Free fermions in disguise: an open chain of nine spins with multi-spin terms

Each site has a spin ½ with Pauli matrices X, Y, Z, and a string is a product of these. Enclose the lowest eigenvalue E₀ of
  (a) H = −2X₁ − Z₁X₂ − 2Z₁Z₂X₃ − 2Z₂Z₃X₄ − 2Z₄X₅ − 2Z₄Z₅X₆ − 2Z₅Z₆X₇ − 2Z₆Z₇X₈ − 2Z₈X₉
  (b) H = −X₁ − 2Z₁X₂ − 2Z₁Z₂X₃ − 2Z₂Z₃X₄ − 2Z₄X₅ − Z₄Z₅X₆ − Z₅Z₆X₇ − Z₆Z₇X₈ − 2Z₈X₉
  (c) H = −X₁ − 2Z₁X₂ − Z₁Z₂X₃ − 2Z₂Z₃X₄ − Z₄X₅ − 2Z₄Z₅X₆ − Z₅Z₆X₇ − Z₆Z₇X₈ − 2Z₈X₉

Bounds, including intermediate ones, are rounded outwards (lower ones down, upper ones up). Percentages come from the rounded numbers as printed.

(a) A sum Σ aP of mutually anticommuting strings squares to Σ a², so it is at least −√(Σ a²). Splitting the terms into such groups,
  −Z₁X₂ − 2Z₁Z₂X₃ − 2Z₂Z₃X₄ ≥ −√(1 + 4 + 4) = −3
  −2Z₄X₅ − 2Z₄Z₅X₆ − 2Z₅Z₆X₇ ≥ −√(4 + 4 + 4) = −2√3
  −2Z₆Z₇X₈ − 2Z₈X₉ ≥ −√(4 + 4) = −2√2
  −2X₁ ≥ −2
and E₀ ≥ −5 − 2√2 − 2√3 ≥ −11.2926.

Among earlier terms, the j-th anticommutes with just those from number k on, where k = 1, 1, 2, 4, 4, 5, 6, 8 for j = 2 to 9. As k never falls, the anticommutation graph is a unit interval graph, with no claw and no chordless cycle beyond triangles. By the theorem of Fendley and of Elman, Chapman and Flammia, the levels are then all the sums Σ ±ε, where the 1/ε² are the roots of Q(u), the sum over commuting subsets of terms of Π(−u·coefficient²). Let Qⱼ be Q for the first j terms. A subset either omits the j-th term or omits its neighbours. From Q₀ = 1,
  Q₁ = Q₀ − 4uQ₀ = 1 − 4u
  Q₂ = Q₁ − uQ₀ = 1 − 5u
  Q₃ = Q₂ − 4uQ₀ = 1 − 9u
  Q₄ = Q₃ − 4uQ₁ = 1 − 13u + 16u²
  Q₅ = Q₄ − 4uQ₃ = 1 − 17u + 52u²
  Q₆ = Q₅ − 4uQ₃ = 1 − 21u + 88u²
  Q₇ = Q₆ − 4uQ₄ = 1 − 25u + 140u² − 64u³
  Q₈ = Q₇ − 4uQ₅ = 1 − 29u + 208u² − 272u³
  Q₉ = Q₈ − 4uQ₇ = 1 − 33u + 308u² − 832u³ + 256u⁴
So x = ε² is a root of x⁴ − 33x³ + 308x² − 832x + 256 = (x − 4)(x³ − 29x² + 192x − 64):
  0.59 < ε < 0.6, where x³ − 29x² + 192x − 64 goes from about −0.64 to 1.4
  3.08 < ε < 3.09, where it goes from about 1.3 to −4.1
  4.37 < ε < 4.38, where it goes from about −9.0 to 6.9
  ε² = 4, so ε = 2

Hence E₀ ≥ −0.6 − 2 − 3.09 − 4.38 = −10.07 and E₀ ≤ −10.040, with a gap of at least 1.18 to the next distinct level. Numerically (uncertified) E₀ ≈ −10.0513, so the first bound was 12% too low.

(b) Grouping the terms,
  −2Z₁X₂ − 2Z₁Z₂X₃ − 2Z₂Z₃X₄ ≥ −√(4 + 4 + 4) = −2√3
  −2Z₄X₅ − Z₄Z₅X₆ − Z₅Z₆X₇ ≥ −√(4 + 1 + 1) = −√6
  −Z₆Z₇X₈ − 2Z₈X₉ ≥ −√(1 + 4) = −√5
  −X₁ ≥ −1
and E₀ ≥ −1 − 2√3 − √5 − √6 ≥ −9.1497.

From Q₀ = 1,
  Q₁ = Q₀ − uQ₀ = 1 − u
  Q₂ = Q₁ − 4uQ₀ = 1 − 5u
  Q₃ = Q₂ − 4uQ₀ = 1 − 9u
  Q₄ = Q₃ − 4uQ₁ = 1 − 13u + 4u²
  Q₅ = Q₄ − 4uQ₃ = 1 − 17u + 40u²
  Q₆ = Q₅ − uQ₃ = 1 − 18u + 49u²
  Q₇ = Q₆ − uQ₄ = 1 − 19u + 62u² − 4u³
  Q₈ = Q₇ − uQ₅ = 1 − 20u + 79u² − 44u³
  Q₉ = Q₈ − 4uQ₇ = 1 − 24u + 155u² − 292u³ + 16u⁴
So x = ε² is a root of x⁴ − 24x³ + 155x² − 292x + 16:
  0.23 < ε < 0.24, where it goes from about 0.98 to −0.31
  1.82 < ε < 1.83, where it goes from about −2.4 to 0.85
  2.38 < ε < 2.39, where it goes from about 2.8 to −3.0
  3.86 < ε < 3.87, where it goes from about −26 to 98

Hence E₀ ≥ −0.24 − 1.83 − 2.39 − 3.87 = −8.33 and E₀ ≤ −8.290, with a gap of at least 0.46 to the next distinct level. Numerically E₀ ≈ −8.3121, so the first bound was 10% too low.

(c) Grouping the terms,
  −2Z₁X₂ − Z₁Z₂X₃ − 2Z₂Z₃X₄ ≥ −√(4 + 1 + 4) = −3
  −Z₄X₅ − 2Z₄Z₅X₆ − Z₅Z₆X₇ ≥ −√(1 + 4 + 1) = −√6
  −Z₆Z₇X₈ − 2Z₈X₉ ≥ −√(1 + 4) = −√5
  −X₁ ≥ −1
and E₀ ≥ −4 − √5 − √6 ≥ −8.6856.

From Q₀ = 1,
  Q₁ = Q₀ − uQ₀ = 1 − u
  Q₂ = Q₁ − 4uQ₀ = 1 − 5u
  Q₃ = Q₂ − uQ₀ = 1 − 6u
  Q₄ = Q₃ − 4uQ₁ = 1 − 10u + 4u²
  Q₅ = Q₄ − uQ₃ = 1 − 11u + 10u²
  Q₆ = Q₅ − 4uQ₃ = 1 − 15u + 34u²
  Q₇ = Q₆ − uQ₄ = 1 − 16u + 44u² − 4u³
  Q₈ = Q₇ − uQ₅ = 1 − 17u + 55u² − 14u³
  Q₉ = Q₈ − 4uQ₇ = 1 − 21u + 119u² − 190u³ + 16u⁴
So x = ε² is a root of x⁴ − 21x³ + 119x² − 190x + 16:
  0.29 < ε < 0.3, where it goes from about 0.85 to −0.15
  1.59 < ε < 1.6, where it goes from about −2.2 to 0.11
  2.33 < ε < 2.34, where it goes from about 0.33 to −5.1
  3.59 < ε < 3.6, where it goes from about −32 to 40

Hence E₀ ≥ −0.3 − 1.6 − 2.34 − 3.6 = −7.84 and E₀ ≤ −7.800, with a gap of at least 0.58 to the next distinct level. Numerically E₀ ≈ −7.8232, so the first bound was 11% too low.